Magnetization steps of spins 1 on a polyhedron of 5 triangles, 3 pentagons and 3 hexagons

All 15 sites have spin s = 1. H = Σ J Sᵢ·Sⱼ over 24 bonds:
J = 1 on the path 1–2–…–15, 1–3, 1–10, 2–7, 4–12, 5–15, 6–15, 8–14, 9–14, 11–13, 13–15
Bound the lowest energy E(S) of each total spin. With M the total Sᶻ, which M are provably the ground state's in H − hM?

Bounds on E(S) are rounded outwards (lower ones down, upper ones up), and the largest ε is rounded up. Gaps come from the printed bounds.

The polarized state has E(15) = 24×1 = 24. A magnon Σ uᵢS⁻ᵢ lowers this by ε if εuᵢ = Σⱼ J sⱼ(uᵢ − uⱼ). Here Σⱼ J sⱼ is 3 on {1…12} and 4 on {13,14,15}, which leads to ε(ε − 4)³(ε³ − 8ε² + 18ε − 10)(ε⁴ − 14ε³ + 66ε² − 118ε + 66)² = 0. The largest ε is the top root of ε⁴ − 14ε³ + 66ε² − 118ε + 66, just under 5.6302 (2-fold). With each spin split into 2s spins 1/2, magnons are bosons whose hard cores and SᶻSᶻ repulsion (J > 0) only raise the energy, so E(15 − k) ≥ 24 − 5.6302k, and ε is the saturation field.

For S = 6, split H − 3M into solvable pieces, whose minima add up to a lower bound. S(A) sums the spins on the sites A, and a ⊗ b → c gives the sizes of two spins and of their sum. M′ is a piece's own M:
  S₁·S₁₀ − M′ is least at 1 ⊗ 1 → 0: −2 − 1×0 = −2; likewise S₂·S₇ and S₃·S₄
  S₄·S₅ − M′ is least at 1 ⊗ 1 → 0: −2 − 1×0 = −2; likewise S₄·S₁₂, S₆·S₇, S₇·S₈, S₉·S₁₀ and S₁₀·S₁₁
  0.5 S(1,2,3)² − 2M′ is least at spin 1: 0.5×2 − 2×1 = −1
  0.5 S(5,6,15)² − 2M′ is least at spin 1: 0.5×2 − 2×1 = −1; likewise S(8,9,14)² and S(11,12,13)²
  0.5 S(13,14,15)² − M′ is least at spin 0: 0.5×0 − 1×0 = 0
The pieces' fields total 2 + 1 = 3 on 1, 2, 3, 5, 6, 8, 9, 11…15; 3×1 = 3 on 4, 7, 10. Subtract the squares' s(s+1) terms, 15. The sum is −3×2 − 6×2 − 1 − 3×1 − 15 = −37, so at M = S, E(S) ≥ −37 + 3S.

A moment bound minimizes ⟨H⟩ requiring only ⟨O†O⟩ ≥ 0 for spin polynomials O of a given degree, and that S² acts as S(S+1) in the moments used. From degree 2 it also uses two facts about a sector's lowest state: ⟨[H, Sᵢ·Sⱼ×Sₖ]⟩ = 0, and ⟨[O, [H, O]]⟩ ≥ 0 for O = Σ c Sᵢ·Sⱼ. At S = 6 the sizes are 22 (<0.1 s) and 996 (3 s) moments. Certified bounds on E(S), with the pieces retuned for each S:
S | multiplets | magnons ≥ | pieces ≥ | degree 1 ≥ | degree 2 ≥ | trial ≤
14 | 14 | 18.369 | 18.000 | 4.343 | 18.044 | 18.370
13 | 105 | 12.739 | 12.600 | −0.700 | 12.530 | 13.168
12 | 545 | 7.109 | 7.200 | −5.374 | 7.402 | 8.226
11 | 2170 | 1.479 | 1.800 | −9.676 | 2.657 | 3.556
10 | 6993 | −4.151 | −3.500 | −13.609 | −1.703 | −0.702
9 | 18,837 | −9.782 | −8.000 | −17.173 | −5.671 | −4.604
8 | 43,290 | −15.412 | −12.000 | −20.369 | −9.237 | −8.123
7 | 85,995 | −21.042 | −16.000 | −23.199 | −12.392 | −11.327
6 | 148,785 | −26.672 | −19.000 | −25.665 | −15.133 | −14.173
5 | 224,796 | −32.302 | −22.000 | −27.772 | −17.458 | −16.491
4 | 295,659 | −37.933 | −24.000 | −29.521 | −19.370 | −18.408
3 | 334,425 | −43.563 | −25.500 | −30.916 | −20.878 | −19.934
2 | 315,420 | −49.193 | −27.000 | −31.959 | −21.988 | −21.075
1 | 227,475 | −54.823 | −27.000 | −32.654 | −22.708 | −21.848
0 | 83,097 | −60.453 | −27.000 | −33.001 | −23.044 | −22.232

Relative to the spectrum's width, about 24 + 22.232 = 46.232, the worst gaps to the trial energies are 83% for magnons (at S = 0), 13% for pieces (at S = 2), 30% for degree 1 (at S = 14) and 2.4% for degree 2 (at S = 8).

M = S is lowest wherever its trial energy − hS is below the lower bound − hS′ of every other spin S′. That proves no step below saturation.